Casimir inequalities for a spin-(5/2, ½) Heisenberg strip with two sites, one pentagon and one hexagon per cell

Each cell n ∈ ℤ has spins aₙ and bₙ of lengths 5/2 and ½ (ħ = 1), and

H = Σₙ [aₙ·bₙ + bₙ·aₙ₊₁ + aₙ·aₙ₊₂].

Bound the ground-state energy per cell, e, in exact rationals by adding angular momenta.

Bounds are rounded outwards (lower ones down, upper ones up), but a fraction's decimal after ≈ is rounded to the nearest. The gap and percentages come from the printed bounds, and the one after “at most” is rounded up.

Averaged over n, let x = ⟨aₙ·bₙ + bₙ·aₙ₊₁⟩/2 and y = ⟨aₙ·aₙ₊₂⟩, so that e = 2x + y. A block here is two groups of spins, with one coupling inside each and one between them. The pairs in a group of total length A add up to [A(A + 1) − Σs(s + 1)]/2, and groups of lengths A ≥ B have a scalar product in [−B(A + 1), AB]. A block's lowest level, averaged over its images under the lattice's symmetries, is a linear inequality on the means, and a linear program combines these.

Single bonds give x ≥ −7/4 and y ≥ −35/4, so e ≥ −7/2 − 35/4 = −49/4 = −12.25.

Blocks of three spins:
- b₁·(a₁ + a₂) ≥ −½×(5 + 1), so x ≥ −3/2 (the last optimum had −7/4).
- a₃·(a₁ + a₅) ≥ −5/2×(5 + 1), so y ≥ −15/2 (was −35/4).
Then e = 2x + y ≥ −3 − 15/2 = −21/2 = −10.5. An optimal point is x = −3/2, y = −15/2.

Blocks of four spins:
- a₃·(a₁ + b₂ + a₅) ≥ −5/2×(11/2 + 1), so x + 2y ≥ −65/4 (was −33/2).
Then e = (3/2)x + (1/2)(x + 2y) ≥ −9/4 − 65/8 = −83/8 = −10.375. An optimal point is x = −3/2, y = −59/8.

Blocks of five spins:
- a₃·(a₁ + b₂ + b₃ + a₅) ≥ −5/2×(6 + 1), so x + y ≥ −35/4 (was −71/8).
Then e = x + (x + y) ≥ −3/2 − 35/4 = −41/4 = −10.25. An optimal point is x = −3/2, y = −29/4. Such blocks of six gain nothing in x and y alone.

Bring in the uncoupled p = ⟨aₙ·aₙ₊₁⟩, which must cancel in the end:
- With a₁ + a₂ of length 0, 1, 2, 3, 4 or 5, 10 b₁·(a₁ + a₂) + a₁·a₂ is at least −35/4, −71/4, −83/4, −91/4, −95/4 or −95/4, so 20x + p ≥ −95/4.
- With a₁ + a₃ of length 0, 1, 2, 3, 4 or 5, −4 a₂·(a₁ + a₃) + 5 a₁·a₃ is at least −175/4, −195/4, −195/4, −175/4, −135/4 or −75/4, so 5y − 8p ≥ −195/4.
Then e = (30/31)(x + y) + (8/155)(20x + p) + (1/155)(5y − 8p) ≥ −525/62 − 38/31 − 39/124 = −1241/124 ≈ −10.0081. An optimal point is x = −39/31, y = −929/124, p = 175/124.

Bring in the uncoupled q = ⟨aₙ·bₙ₊₁ + bₙ·aₙ₊₂⟩/2, r = ⟨aₙ·bₙ₊₂ + bₙ·aₙ₊₃⟩/2 and t = ⟨aₙ·aₙ₊₄⟩, which must cancel in the end:
- With a₁ + a₃ + b₃ of length ½, 3/2, 5/2, 7/2, 9/2 or 11/2, −3 a₂·(a₁ + a₃ + b₃) + 5 (a₁·a₃ + a₁·b₃ + a₃·b₃) is at least −95/2, −95/2, −85/2, −65/2, −35/2 or 5/2, so 5x + 5y − 6p − 3q + 5r ≥ −95/2.
- With a₁ + b₂ + a₅ of length ½, 3/2, 5/2, 7/2, 9/2 or 11/2, 11 a₃·(a₁ + b₂ + a₅) + 5 (a₁·b₂ + a₁·a₅ + b₂·a₅) is at least −63, −94, −120, −130, −135 or −135, so 11x + 22y + 5q + 5r + 5t ≥ −135.
- With a₁ + a₂ of length 0, 1, 2, 3, 4 or 5, 8 b₁·(a₁ + a₂) + a₁·a₂ is at least −35/4, −63/4, −71/4, −75/4, −75/4 or −71/4, so 16x + p ≥ −75/4.
- With a₁ + a₂ of length 0, 1, 2, 3, 4 or 5, −8 b₃·(a₁ + a₂) + a₁·a₂ is at least −35/4, −47/4, −55/4, −59/4, −59/4 or −55/4, so p − 8q − 8r ≥ −59/4.
- With a₁ + b₂ of length 2 or 3, −6 a₅·(a₁ + b₂) + 5 a₁·b₂ is at least −30 − 35/4 = −155/4 or −45 + 25/4 = −155/4, so 5q − 6r − 6t ≥ −155/4.
- a₁·a₅ ≤ 5/2×5/2, so t ≤ 25/4.
Then e = (43/2189)(5x + 5y − 6p − 3q + 5r) + (987/24079)(11x + 22y + 5q + 5r + 5t) + (397/4378)(16x + p) + (119/4378)(p − 8q − 8r) + (344/24079)(5q − 6r − 6t) − (261/2189)t ≥ −4085/4378 − 133245/24079 − 29775/17512 − 7021/17512 − 13330/24079 − 6525/8756 = −86393/8756 ≈ −9.8667.

All two-group blocks of up to six among nine consecutive spins (ordered a₁, b₁, a₂, …), with 12 unknowns, give e ≥ −9.6696 from 12 inequalities, a separate certificate that is not printed. The uncoupled p, q, r and t were picked with hindsight, by trying subsets of the means in this program's certificate.

From above, take products of blocks in which two groups at full length are coupled to their least total spin. The projection theorem gives the moments, and a bond between blocks has their product. Periods of 1, 2, 3 and 4 cells were searched.
- Single spins, repeated every four cells: point a₁, a₂, b₃, b₄ up and b₁, b₂, a₃, a₄ down. Then x = (−6×5/4 + 2×5/4)/8 = −5/8 and y = −25/4, so e ≤ −15/2 = −7.5.
- Pairs, repeated every four cells: couple a₂ with b₂ to total spin 2, pointing up, so that ⟨a₂·b₂⟩ = −7/4, ⟨aᶻ₂⟩ = 7/3 and ⟨bᶻ₂⟩ = −1/3; likewise a₄ with b₄, pointing down; point a₁, b₃ up and b₁, a₃ down. Then x = (−2×5/4 − 2×7/4 − 2×7/6 + 2×5/6)/8 = −5/6 and y = (−2×25/4 − 2×49/9)/4 = −421/72, so e ≤ −541/72 ≈ −7.5139.
- Up to five spins, repeated every four cells: couple a₁ + a₂ (spin 5) with b₁ + b₂ (spin 1) to total spin 4, pointing up, so that, for example, ⟨a₁·b₁⟩ = −3/2, ⟨aᶻ₁⟩ = 12/5 and ⟨bᶻ₁⟩ = −2/5; likewise a₃ + a₄ with b₃ + b₄, pointing down. Then x = (−6×3/2 + 2×24/25)/8 = −177/200 and y = −144/25, so e ≤ −753/100 = −7.53.

Numerically, locally translation-invariant density matrices on 7 spins certify e ≥ −10.431 (0.7 s for the best cluster tried), and a matrix-product state of bond dimension 32 certifies e ≤ −9.059 (2 s). The gap between the rational bounds −9.6696 (from all two-group blocks) and −753/100 is 2.14, about 24% of |e| ≈ 9.059. By the numerical bounds, the rational lower bound's own error is at most 29% of that gap.

The matrix-product state has x = −1.0467, y = −6.9659, p = 0.0469, q = 0.8239, r = 0.8371 and t = 5.5700 (uncertified). Its excess over −86393/8756, which includes its own error, is the sum of each inequality's slack times its multiplier:

inequality | slack | multiplier | product
5x + 5y − 6p − 3q + 5r ≥ −95/2 | 8.8694 | 43/2189 | 0.1742
11x + 22y + 5q + 5r + 5t ≥ −135 | 6.3915 | 987/24079 | 0.2620
16x + p ≥ −75/4 | 2.0497 | 397/4378 | 0.1859
p − 8q − 8r ≥ −59/4 | 1.5089 | 119/4378 | 0.0410
5q − 6r − 6t ≥ −155/4 | 4.4269 | 344/24079 | 0.0632
t ≤ 25/4 | 0.6800 | 261/2189 | 0.0811

These products, from the rounded means, add up to 0.8074.

With coupling J on the y bonds, e = 2x + Jy. Leaving out the uncoupled pairs, the inequalities above give:

J | optimal x, y | e ≥
0 to 2 | −3/2, −29/4 | −3 − (29/4)J
2 to 4 | −5/4, −15/2 | −5/2 − (15/2)J